How a Zeeman field on P polarizes the rest of HPCl⁻

HPCl⁻ lies in the yz plane, with z pointing from P to Cl and H on the +y side. It has P–H = 1.45 Å, P–Cl = 2.25 Å and ∠HPCl = 93°. Ĥ is the Coulomb Hamiltonian of 14 electrons (20 more are frozen) in 9 orbitals: 9a′² 10a′² 11a′² 3a″² 12a′² 13a′² 4a″² of Hartree–Fock (RHF) in aug-cc-pVDZ, and the 2 virtual combinations closest to the STO-3G space. Its rounded integrals define a finite-basis problem, not the continuum one. Energies are in Eh, with totals counted from E(RHF) = −800.846 Eh. The Fock levels are 9a′ −0.862 (93% on Cl), 10a′ −0.556 (67% on P), 11a′ −0.303 (54% on Cl), 3a″ −0.261 (94% on Cl), 12a′ −0.259 (85% on Cl), 13a′ −0.193 (51% on P), 4a″ −0.071 (92% on P), 14a′ 0.411 (78% on P) and 15a′ 0.633 (57% on P). Percentages are uncertified weights of orbitals on atoms and, below, of vectors in excitations i → a of the RHF determinant (only the largest are listed).

ψ is the lowest of 302 ¹A′ states (in Cs), with energy E₀. Let O_b be the valence spin S_z on atom b, in Löwdin-orthogonalized projections of the valence STO-3G functions. Adding −εO_a to Ĥ, where a is P, changes ⟨O_b⟩ by εR_b to first order. Bound R_b, first when b is H. Bounds are rounded outwards. Widths are taken from the printed bounds; other table entries, intermediate steps and diagnostics use unrounded values.

As an exception, the self-response's ratio to the uncoupled one comes from the printed numbers. Its range is rounded outwards.

R_b = 2⟨f|K⁻¹|g⟩, where K = Ĥ − E₀, and f and g are O_aψ and O_bψ, both triplets. An untimed diagonalization, then verified, supplies ψ and the gap in K ⪰ Δ for each symmetry in which f has a part:
symmetry | states | lowest state | Δ | f consists of | ‖f‖ | ‖g‖ | ⟨f, g⟩
³A′ | 322 | 93% 13a′ → 14a′ | 0.257 | 22% 10a′ → 15a′ and 18% 11a′ → 14a′ | 0.5031 | 0.3823 | −0.1463

For any x and y, with residuals r = f − Kx and s = g − Ky, J = ⟨f, y⟩ + ⟨x, s⟩ is off by ⟨r|K⁻¹|s⟩. As ‖2K⁻¹ − 1/Δ‖ ≤ 1/Δ, R_b lies in 2J + (⟨r, s⟩ ± ‖r‖‖s‖)/Δ (Barnsley–Robinson). With x = y = 0 this is (−0.1463 ± 0.5031×0.3823)/0.257 ≈ [−1.32, 0.18]. Taking x = f/ω, with f's mean excitation energy ω = 0.449, and y likewise, gives −0.6003 + (−0.01153 ± 0.1767×0.09845)/0.257 ≈ [−0.72, −0.57]. Later rows make J stationary in larger spaces: the span of O_cψ over all atoms c, or excitations of the determinant. Widths are relative to the uncertified R_b = −0.632.
x and y | dimension | ms | 2J | centre shift | ± | R_b | relative width | R_a
x = y = 0 | 0 | 0.6 | 0 | −0.569 | 0.748 | [−1.32, 0.18] | 237% | [0.00, 1.97]
x ∝ f, y ∝ g | 1 | 0.6 | −0.6 | −0.045 | 0.068 | [−0.72, −0.57] | 24% | [1.12, 1.38]
span of all O_cψ | 2 | 1 | −0.6 | −0.042 | 0.068 | [−0.72, −0.57] | 24% | [1.14, 1.39]
singles | 10 | 1 | −0.602 | −0.086 | 0.13 | [−0.82, −0.55] | 43% | [1.16, 1.58]
up to doubles | 72 | 2 | −0.605 | −0.08 | 0.115 | [−0.80, −0.57] | 36% | [1.17, 1.54]
up to triples | 222 | 3 | −0.631722 | −0.000193 | 0.000289 | [−0.63221, −0.63162] | 0.093% | [1.2326, 1.2338]

The 2 vectors made from the correlated ψ give an interval 1.5 times narrower than the 72 excitations of the determinant.

For all atoms, beside the uncertified sum over uncoupled RHF orbitals:
b | bonds from P | ⟨f, g⟩ | uncoupled | x ∝ f, y ∝ g | span of all O_cψ | up to triples | first of all the trial spaces to fix the sign
P | 0 | 0.2531 | 0.481 | [1.12, 1.38] | [1.14, 1.39] | [1.2326, 1.2338] | x ∝ f, y ∝ g
Cl | 1 | −0.1068 | −0.235 | [−0.71, −0.51] | [−0.72, −0.52] | [−0.60169, −0.60089] | x ∝ f, y ∝ g
H | 1 | −0.1463 | −0.246 | [−0.72, −0.57] | [−0.72, −0.57] | [−0.63221, −0.63162] | x ∝ f, y ∝ g

The signs provably alternate with the number of bonds. By the best bounds on R_a, the self-response is 2.56 to 2.57 times the uncoupled one.